Where the heavier nuclei go in LiH₅⁷⁺ as a piece of the simple cubic lattice

Sites 1–6 are fixed at (0,0,0), (0,1,0), (1,1,0), (1,1,1), (1,2,0) and (2,1,1), in units of 0.7. Arrangement I has Li on 1; II has Li on 2; III has Li on 3; IV has Li on 4; V has Li on 5; VI has Li on 6. The other sites hold protons. An electron in ℝ³ has H = −½Δ − Σ Zᵢ/rᵢ in atomic units, Zᵢ being the 6 charges and rᵢ its distances to them. How do I, II, III, IV, V and VI rank by the ground energy E, and by E + U with the nuclear repulsion U?

Bounds are rounded outwards (lower ones down, upper ones up). Differences and the percentage come from the printed bounds.

First, each one's point group, its repulsion, and the upper bound from an atomic orbital exp(−Zᵢrᵢ) on the best site:
I (C₁): U = 7/0.7 + 7/√0.98 + 4/√1.47 + 4/√2.45 + 3/√2.94 is in [24.67535, 24.67536]. Site 1 feels the potential 1/0.7 + 1/0.990 + 1/1.21 + 1/1.57 + 1/1.71 ≈ 4.49, and gives E ≤ −8.90.
II (C₁): U = 9/0.7 + 9/√0.98 + 2/√1.47 + 4/√2.45 + 1/√2.94 is in [26.73680, 26.73681]. Site 2 feels the potential 2/0.7 + 2/0.990 + 1/1.57 ≈ 5.51, and gives E ≤ −9.86.
III (C₁): U = 11/0.7 + 9/√0.98 + 2/√1.47 + 2/√2.45 + 1/√2.94 is in [28.31619, 28.31620]. Site 3 feels the potential 3/0.7 + 2/0.990 ≈ 6.31, and gives E ≤ −10.5.
IV (C₁): U = 9/0.7 + 9/√0.98 + 4/√1.47 + 2/√2.45 + 1/√2.94 is in [27.10862, 27.10863]. Site 4 feels the potential 2/0.7 + 2/0.990 + 1/1.21 ≈ 5.70, and gives E ≤ −10.0.
V (C₁): U = 7/0.7 + 9/√0.98 + 4/√1.47 + 4/√2.45 + 1/√2.94 is in [25.52923, 25.52924]. Site 5 feels the potential 1/0.7 + 2/0.990 + 1/1.21 + 1/1.57 ≈ 4.91, and gives E ≤ −9.32.
VI (C₁): U = 7/0.7 + 7/√0.98 + 4/√1.47 + 4/√2.45 + 3/√2.94 is in [24.67535, 24.67536]. Site 6 feels the potential 1/0.7 + 1/0.990 + 1/1.21 + 1/1.57 + 1/1.71 ≈ 4.49, and gives E ≤ −8.90.

By Lieb's monotonicity theorem, E can't fall if none of the 15 distances shrinks. No matching of equal nuclei does that for any two of I, II, III, IV, V and VI.

Write E = −k²/2. Relative to −½Δ + k²/2, each k/rᵢ has the eigenvalue 1/n on the nth shell of Sturmians (hydrogen orbitals with exponent k) about its site. Raising these to 1/(N+1) past shell N can only strengthen the attraction, and dropping them only weaken it, so finite matrices enclose E (Birman–Schwinger). The table has these enclosures, and how many of the 15 pairs they order.
N | I | II | III | IV | V | VI | by E | by E+U | time
2 | [−11.3, −7.0] | [−11.7, −7.8] | [−11.9, −8.3] | [−11.7, −7.9] | [−11.4, −7.4] | [−11.3, −7.0] | 0 | 0 | 90 ms
4 | [−9.66, −8.81] | [−10.42, −9.74] | [−10.96, −10.48] | [−10.54, −9.98] | [−10.01, −9.34] | [−9.67, −8.83] | 8 | 11 | 0.2 s
6 | [−9.44, −9.16] | [−10.27, −10.05] | [−10.86, −10.70] | [−10.41, −10.23] | [−9.85, −9.63] | [−9.45, −9.17] | 13 | 14 | 0.7 s
8 | [−9.39, −9.25] | [−10.23, −10.12] | [−10.825, −10.752] | [−10.374, −10.289] | [−9.81, −9.70] | [−9.40, −9.26] | 14 | 14 | 4.5 s

N = 8 leaves open I/VI in E, and I/VI in E + U. The ground state is invariant under its point group, and the same shells give a floor ρ under the second invariant level. So an invariant Gaussian trial function with variance σ² has Temple's E ≥ ⟨H⟩ − σ²/(ρ − ⟨H⟩).
I: 678 functions (17 s) give E ≤ ⟨H⟩ ≤ −9.331891 and σ² ≤ 0.000378; with ρ = −7.02, E(I) ≥ −9.331891 − 0.000378/2.311891 ≥ −9.33206.
VI: 678 functions (17 s) give E ≤ ⟨H⟩ ≤ −9.340803 and σ² ≤ 0.000384; with ρ = −7, E(VI) ≥ −9.340803 − 0.000384/2.340803 ≥ −9.34097.

With the best bounds above, the differences in E are IV − III in [0.37, 0.54], II − IV in [0.05, 0.26], V − II in [0.31, 0.53], VI − V in [0.35, 0.47] and I − VI in [0.00874, 0.00908]. So III < IV < II < V < VI < I. The widest enclosure is 7.7% of the least difference between III and I, 1.41994. The differences in E + U are I − VI in [0.00873, 0.00909], V − I in [0.37, 0.49], II − V in [0.67, 0.90], IV − II in [0.11, 0.32] and III − IV in [0.67, 0.83]. So VI < I < V < II < IV < III.